The order of the low levels of He₂H³⁺ (isosceles triangle with apex angle 120°, R = 0.8 bohr)

Two electrons move in the continuum around fixed nuclei: He(1) and H are each a distance R from He(2), at an angle of 120°, where R = 0.8. In atomic units Ĥ = h₁ + h₂ + 1/r₁₂, with h = −∇²/2 − 2/r_He(1) − 2/r_He(2) − 1/r_H. Energies omit the nuclear repulsion, 2/0.8 + 4/0.8 + 2/1.386 ≈ 8.943. The point group is Cs, with He(1) at (0.58, 0, 0), He(2) at (−0.20, −0.19, 0) and H at (−0.75, 0.38, 0). Levels are numbered 1¹A′, 2¹A′, … in each sector. How much of their order can be proved?

Bounds are rounded outwards (lower ones down, upper ones up). Gaps come from the printed numbers.

The states of h below −0.99 are counted by the eigenvalues above 1 of its Birman–Schwinger kernel. Expanding that in 1518 Sturmians, with a bound on the rest, shows that eigenvalue number 15 is at most 0.931, so there are only 14: 10×a′ + 4×a″. Gaussian orbitals |i⟩ approximate those, and 5×a′ + 2×a″ more allow for correlation. Bounds on their residuals prove h ≥ Σ eᵢ|i⟩⟨i| − 0.99(1 − P), where P projects on all 21. These are the main ones used below, with their radius about the centre of charge, their mean inverse distance from each kind of centre (which shows where they sit) and their e:

orbital | √⟨r²⟩ | ⟨1/r_He(1)⟩ | ⟨1/r_He(2)⟩ | ⟨1/r_H⟩ | e
1a′ | 0.698 | 1.74 | 2.08 | 1.09 | −5.876
2a′ | 1.05 | 1.59 | 1.30 | 1.18 | −3.572
3a′ | 1.31 | 0.87 | 1.06 | 1.00 | −2.677
1a″ | 1.39 | 0.86 | 0.92 | 0.75 | −2.488
4a′ | 1.9 | 0.70 | 0.83 | 0.62 | −2.114

Without repulsion a configuration has its bare energy, the sum of its e. A state with an electron outside P is only known to lie above −5.876 − 0.99 = −6.866, a ceiling on every bound from these orbitals. Bazley's projection restores part of the repulsion: by Cauchy–Schwarz, 1/r₁₂ is at least the operator that is (Q r₁₂ Q)⁻¹ on a set Q of configurations and 0 elsewhere, so that replacement lowers every level. Here Q holds all 441 products, and the true Ĥ in the same space gives upper bounds (14 s). Each gap is relative to the level's distance below the one-electron ion at −5.874.

level | leading configuration (uncertified) | its bare energy | lower | upper | gap
1¹A′ | (1a′)² 98% | −5.876 − 5.876 = −11.752 | −10.450 | −10.362 | 2.0%
1³A′ | 1a′ 2a′ 99% | −5.876 − 3.572 = −9.448 | −8.618 | −8.598 | 0.73%
2¹A′ | 1a′ 2a′ 94% | −5.876 − 3.572 = −9.448 | −8.268 | −8.175 | 4.0%
2³A′ | 1a′ 3a′ 97% | −5.876 − 2.677 = −8.553 | −7.811 | −7.788 | 1.2%
3¹A′ | 1a′ 3a′ 92% | −5.876 − 2.677 = −8.553 | −7.674 | −7.606 | 3.9%
1³A″ | 1a′ 1a″ 97% | −5.876 − 2.488 = −8.364 | −7.643 | −7.621 | 1.3%
1¹A″ | 1a′ 1a″ 93% | −5.876 − 2.488 = −8.364 | −7.543 | −7.491 | 3.2%
3³A′ | 1a′ 4a′ 97% | −5.876 − 2.114 = −7.990 | −7.404 | −7.391 | 0.86%
4¹A′ | 1a′ 4a′ 91% | −5.876 − 2.114 = −7.990 | −7.324 | −7.285 | 2.8%

The same calculation puts every other level at −6.924 or above, so exactly 5·1 + 4·3 = 17 states lie lower, counting each level's spin and spatial degeneracy. The proved order is 1¹A′ < 1³A′ < 2¹A′ < 2³A′ < {3¹A′, 1³A″} < 1¹A″ < 3³A′ < 4¹A′, with overlapping enclosures in braces.

Separate Temple–Lehmann bounds with correlated Gaussians narrow 1¹A′ to [−10.3696373, −10.3695963], 1³A′ to [−8.600280, −8.600032], 2¹A′ to [−8.1931, −8.1885], 3¹A′ to [−7.630, −7.618], 1³A″ to [−7.625133, −7.624688] and 4¹A′ to [−7.308, −7.293].

Where one configuration makes up at least half of both a triplet and a singlet of the same symmetry, the best of these enclosures test Hund's rule. The means are those of the pure configuration in each spin:

configuration | levels | ⟨r₁₂⟩ | ⟨1/r₁₂⟩ | singlet − triplet | lower level
1a′ 2a′ | 1³A′, 2¹A′ | 1.33, 0.967 | 0.873, 1.40 | [0.406932, 0.411780] | triplet
1a′ 3a′ | 2³A′, 3¹A′ | 1.47, 1.29 | 0.795, 1.04 | [0.158, 0.193] | triplet
1a′ 1a″ | 1³A″, 1¹A″ | 1.51, 1.35 | 0.776, 0.966 | [0.081688, 0.134133] | triplet
1a′ 4a′ | 3³A′, 4¹A′ | 1.86, 1.82 | 0.626, 0.776 | [0.083, 0.111] | triplet